⁸Li in the p3/2–p1/2 shell model with a Gaussian force, spin 0

⁸Li is modelled as one proton and three neutrons outside an inert ⁴He core, in the finite basis of the orbits 0p3/2 and 0p1/2 at ε = 0 and 3 MeV. They interact only through the force v exp(−r₁₂²/(0.8 b)²), for oscillator orbitals of length b, with v = −48, −32, 0 and 0 MeV in triplet-even, singlet-even, triplet-odd and singlet-odd states. Bound E, the lowest of the 4 levels with spin I = 0.

Bounds are rounded outwards (lower ones down, upper ones up). Gaps come from the printed numbers.

Diagonal elements of the interaction V, in MeV:
p3/2–p3/2, J = 0…3: −2.44, −2.26, −0.67, −3.03
p3/2–p1/2, J = 1, 2: −3.82, −3.03 (T = 0) and 0, −1.35 (T = 1)
p1/2–p1/2, J = 0, 1: −1.22, −2.45
Between J = 0 pairs in p3/2, p1/2, V ≈ [−2.44, −1.73; −1.73, −1.22].

Average over all determinants of protons (p3/2)¹, neutrons (p3/2)³. Pair counts times means of the unrounded V, isospin 0 then 1, are 1.875·(−2.802) + 4.125·(−0.969) for p3/2–p3/2. With Σε = 0, this centroid, taken without regard to spin, is −9.25.

H is the sum over 6 pairs of V + (ε₁ + ε₂)/3, whose lowest eigenvalues, with their (J, T), are at least −4.887 (1, 0), −3.196 (0, 1), −3.034 (3, 0) and −2.034 (2, 0). So E ≥ 6·(−4.887) ≥ −29.33. By Yang's bound one pair state holds at most 4·10/(2·12) = 5/3 pairs, so filling the multiplets gives E ≥ 5·(−4.887) + 1·(−3.196) ≥ −27.64.

Minimizing ⟨H⟩ over two-body density matrices that obey necessary conditions gives a lower bound. Coupled to good angular momentum, the matrix has 15 entries, with ⟨I²⟩ = 0 and ⟨T²⟩ ≥ 2. D, Q and G require ⟨O†O⟩ ≥ 0 for O = aa, a†a† and a†a, and T1 and T2 require ⟨O†O + OO†⟩ ≥ 0 for a†a†a† and a†a†a, in blocks labelled by the rank and isospin of O. Where a row's optimum clearly violates a block not yet imposed, one is named. The last row gives up isospin averaging, to fix exactly Z = 1 valence proton.
conditions | blocks, largest size | E ≥ | gap | violated eigenvalue | time
D | 6, 3 | −18.06 | 176% | G(1, 0): −0.30 | 20 ms
DQ | 12, 3 | −18.06 | 176% | G(1, 0): −0.30 | 20 ms
DG | 14, 4 | −15.13 | 123% | T2(3/2, 1/2): −0.066 | 50 ms
DQG | 20, 4 | −15.13 | 123% | T2(3/2, 1/2): −0.066 | 60 ms
+T1 | 27, 5 | −15.11 | 123% | T2(3/2, 1/2): −0.015 | 70 ms
+T2 | 36, 17 | −15.02 | 121% | – | 90 ms
+sharp Z | 40, 33 | −11.03 | 49% | – | 0.3 s
From above, diagonalization (28 states, 40 ms) gives −8.36. So −11.03 ≤ E ≤ −8.36 MeV, with the lower bound from the +sharp Z row, whose own certificate isn't printed. Gaps to that upper bound are shares of 5.50 MeV, the depth of V's lowest eigenvalue.

In the trial state, the DQG certificate's squares make up its gap of 6.77 MeV (G 64%, D 36%). Of its 8 G blocks, these matter most. Listed, from unrounded values, are the lowest eigenvalue at the DQ optimum, the MeV lost if the block is dropped, its squares' value in the trial state, and the main transitions in its leading square (where that is well determined).
block | eigenvalue | loss | value | transitions
(1, 0) | −0.30 | 2.2 | 4.31 | –
(3, 0) | −0.27 | 0.014 | 0.03 | 100% p3/2→p3/2

The orbits' occupations (uncertified), and the number of pairs in the fullest J = 0 isotriplet:
optimum | p3/2 | p1/2 | pairs
DQ | 3.35 | 0.65 | 3.65
DQG | 3.54 | 0.46 | 1.79
+T1 | 3.43 | 0.57 | 1.44
+T2 | 3.42 | 0.58 | 1.38
diagonalization | 2.37 | 1.63 | 0.63

The lowest level of each of these spins, with the same H, has these two lower bounds and upper bound:
I | DQG | +T2, proton number fixed exactly | E ≤
0 | −15.13 | −11.03 | −8.36
1 | −14.87 | −11.95 | −11.16
2 | −13.76 | −11.73 | −11.60
3 | −12.01 | −10.30 | −10.27
4 | −8.59 | −7.12 | −7.11
These figures can't order I = 1 against I = 2. Above the I = 2 level, I = 3 lies at 1.30 to 1.46, I = 0 lies at 0.57 to 3.37 and I = 4 lies at 4.48 to 4.62 MeV.